Bounds from concavity in the Hubbard model of polyacene

An infinite chain of C4H2 units is modelled by one π orbital on each of the sites A, B, C, D (carbon). Each cell's bonds, with the far end's cell offset in brackets, are of two types:
  α: A–B, C–D, B–A(1), D–C(1), with t = 2.4
  β: A–C, with t = 2.2
Coordination numbers are 3 for A and C, and 2 for B and D.

  H = −Σ_bonds t T_ij + Σ_sites (U/2) q_i²,

with T_ij = Σ_σ (c†_iσ c_jσ + h.c.) and q_i = n_i − 1. Here U = 5. Energies are in eV. There is n = 1 electron per site, and e is the ground-state energy per site. What do energy bounds at other values of U prove about w = ⟨∂H/∂U⟩ per site, in any ground state at U = 5?

Bounds on e and w are rounded outwards (lower ones down, upper ones up). Gaps come from the printed numbers.

Here w = 0.25⟨q_i² on A and C⟩ + 0.25⟨q_i² on B and D⟩, averaged over equivalent terms. The ground state at U = 5 is a trial state at any other U, so e(U) ≤ e(5) + (U − 5)w. A lower bound at a larger U therefore limits w from below, and one at a smaller U from above.

Lower bounds come from Anderson's argument. In a symmetry-averaged state equivalent terms have equal means, so one cell of H has the same mean as any cluster operator h with the same total coefficient for each type of term. That mean is at least the lowest level of h over all particle numbers. The equivalent sites are A ~ C and B ~ D. The coefficients are optimized on the sites B0 A1 B1 C1, and then on A0 B0 C0 D0 A1 B1 C1 D1, there with T_ij and S_i·S_j allowed on further pairs (S_i the spin at i), in 8 s a point. Sites are named by position, so B1 is site B of cell 1. Upper bounds are from matrix-product states of bond dimension up to 56. The gap between the two is given relative to the energy that the upper bound gains over uncorrelated sites, filled at random so as to minimize just the on-site terms. These have energy 0.

At U = 5, with sites numbered from 1 as listed, the coefficients on four sites round to
  h = −9.6(T_12 + T_23)/2 − 2.2 T_24 + 5.13 q_2² − 0.13 q_4² + 5(q_1² + q_3²)/2.
With 0, 1, 2, … electrons the lowest levels are about 10.00, −0.99, −9.05, −10.495, −10.492, −10.495, −9.05, −0.99, 10.00. The proved minimum gives e ≥ −10.4954/4 ≥ −2.624.

At U = 10, the coefficients on four sites round to
  h = −9.6(T_12 + T_23)/2 − 2.2 T_24 + 10.17 q_2² − 0.17 q_4² + 10(q_1² + q_3²)/2.
The levels are about 20.00, 4.93, −4.55, −7.771, −7.771, −7.771, −4.55, 4.93, 20.00. The proved minimum gives e ≥ −7.7713/4 ≥ −1.943.

The table's other lower bounds, including all those on 8 sites, come from separate certificates that are not shown. Unless stated otherwise, what follows uses the better lower bound in each row.
U | lower bound, 4 sites | lower bound, 8 sites | upper bound | gap
0 | −3.568 | −3.568 | – | –
1.25 | −3.307 | −3.266 | – | –
2.5 | −3.062 | −2.984 | −2.734 | 9.1%
3.75 | −2.834 | −2.723 | – | –
5 | −2.624 | −2.482 | −2.239 | 11%
7.5 | −2.252 | −2.062 | – | –
10 | −1.943 | −1.722 | −1.519 | 13%
15 | −1.482 | −1.243 | – | –
20 | −1.173 | −0.950 | – | –

The chords from U = 5 are:
  to 0: w ≤ (−2.239 + 3.568)/5 ≤ 0.266
  to 1.25: w ≤ (−2.239 + 3.266)/3.75 ≤ 0.274
  to 2.5: w ≤ (−2.239 + 2.984)/2.5 ≤ 0.298
  to 3.75: w ≤ (−2.239 + 2.723)/1.25 ≤ 0.388
  to 7.5: w ≥ (−2.062 + 2.239)/2.5 ≥ 0.070
  to 10: w ≥ (−1.722 + 2.239)/5 ≥ 0.103
  to 15: w ≥ (−1.243 + 2.239)/10 ≥ 0.099
  to 20: w ≥ (−0.950 + 2.239)/15 ≥ 0.085
So 0.103 ≤ w ≤ 0.266, from U = 10 and 0. The trial state has 0.180 (uncertified). With four sites the range is 0.075 to 0.266. The short chord to 7.5 is not the best, and over so small a step the gap 0.243 amounts to 0.097 in w.

At U = 2.5 the best chords go to 10 and 0: w ≥ (−1.722 + 2.734)/7.5 ≥ 0.134 and w ≤ (−2.734 + 3.568)/2.5 ≤ 0.334, against 0.215 in the trial state.
At U = 10 the best chords go to 20 and 5: w ≥ (−0.950 + 1.519)/10 ≥ 0.056 and w ≤ (−1.519 + 2.482)/5 ≤ 0.193, against 0.110 in the trial state.
These two ranges overlap, so they do not prove that w changes at all. Concavity also fills in the table: e(6.25) is at least the average of −2.482 and −2.062, so at least −2.272, and at most −2.239 + 1.25 × (0.266) ≤ −1.906 eV.